Two-orbital bosons with pair exchange on the zigzag chain at filling 1

Each site of the infinite zigzag chain (short bonds join i to i + 1, and long bonds i to i + 2) holds any number of bosons a and b, with n = n_a + n_b. A site has 2 short bonds and 2 long bonds.
H = −Σ_short K_ij − ¼ Σ_long K_ij + Σ u_i, with K_ij = a_i†a_j + b_i†b_j + h.c. and u = (5/4)n(n − 1) − ¼(a†² + b†²)(a² + b²).
Bound e, the lowest energy per site at mean density ⟨n⟩ = 1.

Bounds and percentage ranges are rounded outwards (lower ends down, upper ends up). Gaps and other percentages come from the printed numbers.

Anderson's bound writes H as a sum of overlapping cluster Hamiltonians h, each at least its lowest level. A chemical potential handles the density: replacing u by v = u + n shifts e by 1. Each h conserves N = Σ n, so small N can be diagonalized (levels at or near the minimum are rounded down, to certified floors). For the tail of large N, h is bounded by a sum of one-site floors, since ±K_ij ≤ n_i + n_j, and (a†² + b†²)(a² + b²) ≤ n² gives u ≥ −(5/4)n + n².
A short bond has h = −K₁₂ + 0.4(v₁ + v₂). On |b, b⟩, |a, b⟩, |a, a⟩, |b², 0⟩, |ab, 0⟩, |a², 0⟩ (symmetrized) it is [0.8, 0, 0, −2, 0, 0; 0, 0.8, 0, 0, −2, 0; 0, 0, 0.8, 0, 0, −2; −2, 0, 0, 1.6, 0, −0.2; 0, −2, 0, 0, 1.8, 0; 0, 0, −2, −0.2, 0, 1.6]. For N = 0…4 the lowest levels are 0, −0.6, −0.9224, −0.792, −0.365. For whole n the floor is 0.4n² − 1.1n ≥ n − 2.7 on each end, so h ≥ N − 5.4, which is at least −0.4 from N = 5 on.
A long bond has 1/4 times the h of a short bond.
So e ≥ −1 − 0.9224 − 0.2306 ≥ −2.153.

For the star of bonds around a site, let h be 0.57u + 0.48n at the centre, plus the mean of 0.35u + 0.5n − K over its 2 short neighbours, plus the mean of 0.08u + 0.13n − 0.25K over its 2 long neighbours. For N = 0…7 the lowest levels are 0, −0.382, −0.624, −0.724, −0.7801, −0.7795, −0.753, −0.682, and none is below −0.587 from there to N = 13. For whole n the floor is 0.57n² − 1.4825n ≥ 0.23n − 1.145 on the centre, 0.175n² − 0.46875n ≥ 0.23n − 0.6975 on each of 2 tips and 0.04n² − 0.11n ≥ 0.23n − 0.72 on each of 2 tips, so h ≥ 0.23N − 3.98, which is at least −0.76 from N = 14 on. The stars add up to H with u replaced by u + 1.11n, so e ≥ −1.11 − 0.7801 ≥ −1.891.

Trial states bound e from above. The best Gutzwiller product of one-site states that was found has probabilities P(0), P(1), … ≈ 0.280, 0.479, 0.205, 0.033, 0.003, <0.001, … with a condensate amplitude of 0.97. From its unrounded amplitudes, on-site energy 0.6173 and hopping −2.3506 give e ≤ −1.733. Products of clusters of 2 sites, holding 1/2 of the short bonds, give −1.750. Matrix-product states of bond dimension 2, 4 and 8 give −1.793, −1.810 and −1.815.

In the table, a cluster's bonds first have equal weights within a class, each with its share of its ends. Then each u, n and bond gets its own weight. The chemical potential is optimized for every entry. Sectors up to the listed N are certified one by one, on symmetric states, which hold the lowest level by Perron–Frobenius. An asterisk means that the tail's floor is reached, so a higher N could do better. Gaps from the reweighted bounds to −1.815 are relative to T = 2.36, the size of the hopping energy in the matrix-product state.
clusters | sites | N ≤ | states in the largest sector | e ≥ (equal) | e ≥ (reweighted) | gap | seconds
bonds | 2, 2 | 18 | 670 | −2.153 | −2.153 | 14% | 0.8
pairs of adjacent bonds of one class | 3, 3 | 8 | 671 | −1.981 | −1.978 | 6.9% | 0.5
triangles | 3 | 8 | 671 | −1.977 | −1.977 | 6.9% | 0.2
two triangles on one bond | 4 | 10 | 9752 | −1.931 | −1.927 | 4.7% | 1
stars | 5 | 13 | 138644 | −1.892 | −1.890* | 3.2% | 58

For the stars, leaving the weights of n or of u unoptimized gives −1.891 or −1.892. With all weights free, also making equivalent sites agree on every P(n) up to n = 4 gives −1.889. Thus −1.889 ≤ e ≤ −1.815, and the Gutzwiller bound is too high by 3.4% to 6.7% of T.

With the hopping scaled by s, using reweighted two triangles on one bond:
s | e ≥ | Gutzwiller e ≤
1/4 | −0.232 | −0.126
1/2 | −0.752 | −0.602
3/4 | −1.330 | −1.153
5/4 | −2.534 | −2.326
3/2 | −3.146 | −2.927
2 | −4.378 | −4.144
As e is concave in s, the true hopping energy at s = 1 is at least (−4.378 + 1.815)/1 = −2.563 and at most (−1.815 + 0.752)/0.5 = −2.126.